Local-energy lower bounds in the ¹S sector of charges −1, −1, +2 with masses 1, 1, 2

Particles 1, 2 and 3 have charges −1, −1, +2 and masses 1, 1, 2, and move in continuous space. The first two are identical, with spin ½. With ħ = 1,
H = p₁²/2 + p₂²/2 + p₃²/4 − 2/r₁ − 2/r₂ + 1/r₁₂,
where r₁ and r₂ are measured from particle 3 and p₃ = −p₁ − p₂.
The ¹S sector has L = 0, even parity and symmetry in the positions of 1 and 2. Its continuum starts at E∞ = −4/3, the 1s energy of the pair (1, 3), whose reduced mass is 2/3. Bound the bottom E₁ of its spectrum from below without knowing any higher level, with gaps relative to the binding energy B = E∞ − E₁.

Bounds and the final range are rounded outwards (lower ends down, upper ends up). Gaps come from the printed numbers.

Barta's inequality. Take φ = exp(−S), which needn't be normalizable. Writing ψ = φf gives ⟨H⟩ = ∫ |φ|² Σᵢ|∇ᵢf|²/(2mᵢ) + ⟨Hφ/φ⟩, so E₁ is at least the infimum of the local energy Hφ/φ = V + Σᵢ(ΔᵢS − |∇ᵢS|²)/(2mᵢ). The poles of the potential V cancel if S's slope in each distance is exactly that pair's reduced mass times its attraction, here (2/3) × 2 and −0.5 × 1. That gives S₀ = (4/3)r₁ + (4/3)r₂ − 0.5r₁₂ and, with θᵢ the angle at particle i,
Hφ/φ = −35/12 + (2/3) cos θ₁ + (2/3) cos θ₂ − (8/9) cos θ₃.
This is least on a straight line, since a stationary triangle would need all three cosines' coefficients to share a strict sign. With particle 1, 2 or 3 in the middle it is −137/36, −137/36 or −25/36, so E₁ ≥ −137/36. Dropping the repulsion and p₃² gives −4, which is worse. From above, 145 Hylleraas terms give E₁ ≤ −1.93433, which sets the scale B ≈ 0.6010.

Cubic corrections. Take S = S₀ + P/(ℓ² + r₁² + r₂²) with ℓ = 2, where the cubic P leaves those slopes unchanged wherever two particles meet. Hφ/φ is concave in P, so the best P solves a convex problem. Its terms were dropped one at a time, always the one least missed on a sample of triangles. The table admits them in the reverse order, and gives the best bound so far:
term added | E₁ ≥ | gap/B
r₁₂² | −137/36 | 3.1
(r₁³ + r₂³) | −3.18 | 2.1
(r₁ + r₂)(r₁r₂ − r₁₂²) | −2.704 | 1.3
r₁₂³ | −2.704 | 1.3
[r₁r₂(r₁ + r₂ − r₁₂) + r₁₂(r₁² + r₂²)/2] | −2.478 | 0.90
(r₁² + r₂²) | −2.42 | 0.81
With all the terms, ℓ = 0.3 gives −2.759, ℓ = 0.7 gives −2.594 and ℓ = 6 gives −2.711.

Certificates. Clearing denominators turns Hφ/φ − E into a polynomial of degree 11, and its Bernstein coefficients are checked to be nonnegative on boxes of size and shape that cover all triangles, however large. With P's coefficients rounded, which can cost a little,
P = 1.1r₁₂² − 0.83(r₁³ + r₂³) proves E₁ ≥ −3.21;
P = r₁₂² − 0.34(r₁³ + r₂³) − 0.11(r₁ + r₂)(r₁r₂ − r₁₂²) proves E₁ ≥ −2.721;
P = 0.41(r₁² + r₂²) + 0.87r₁₂² − 0.68(r₁³ + r₂³) − 0.29r₁₂³ − 0.46(r₁ + r₂)(r₁r₂ − r₁₂²) + 0.56[r₁r₂(r₁ + r₂ − r₁₂) + r₁₂(r₁² + r₂²)/2] proves E₁ ≥ −2.429. On a few triangles, the local energy of S₀ compares as follows with that for the last P, whose three parts use the unrounded slopes:
r₁, r₂, r₁₂ | Hφ/φ for S₀ | S's three slopes | V | terms linear in S | quadratic term | Hφ/φ
0.7, 1.4, 0.7 | −3.81 | 1.32, 1.01, −0.146 | −2.86 | 3.51 | −2.80 | −2.15
0.7, 1.4, 1.4 | −2.39 | 1.31, 1.01, 0.0539 | −3.571 | 3.679 | −2.294 | −2.186
0.7, 1.4, 2.1 | −0.69 | 1.35, 1.05, 0.122 | −3.81 | 3.72 | −1.80 | −1.89
0.7, 3.5, 2.8 | −3.81 | 1.37, 0.557, 0.161 | −3.071 | 3.284 | −1.917 | −1.704
2.1, 2.8, 3.5 | −1.98 | 1.06, 0.746, 0.198 | −1.381 | 0.903 | −1.547 | −2.025
2.8, 3.5, 0.7 | −3.81 | 1.16, 0.885, −0.293 | 0.14 | 0.26 | −2.29 | −1.89

What holds the cubic bound down at ℓ = 2. The dual optimum (uncertified) is a distribution over the triangles where Hφ/φ is least, here with r₁ ≤ r₂. Each row merges nearby triangles and shows the heaviest:
weight | r₁, r₂, r₁₂
51% | 1.38, 1.38, 2.34
21% | 0.624, 0.624, ≈ 0 (flat)
11% | infinitely large, as ≈ 0 : 1.00 : 1.00 (flat)
9% | ≈ 0, 1.17, 1.17 (flat)
8% | infinitely large, as 1.00 : 1.00 : ≈ 0 (flat)
< 1% | all others

Higher degrees. Take S = S₀ + P/(ℓ² + r₁² + r₂²)ⁿ, with P of degree 2n + 1 and ℓ from a coarse scan:
n | coefficients | ℓ | E₁ ≥ | gap/B | seconds
1 | 6 | 2 | −2.42 | 0.81 | 0.3
2 | 23 | 2 | −2.0139 | 0.13 | 1
3 | 55 | 1 | −1.9513 | 0.028 | 8
4 | 106 | 1 | −1.93793 | 0.0060 | 40
So −1.93793 ≤ E₁ ≤ −1.93433. The binding energy lies between 0.60099 and 0.60460.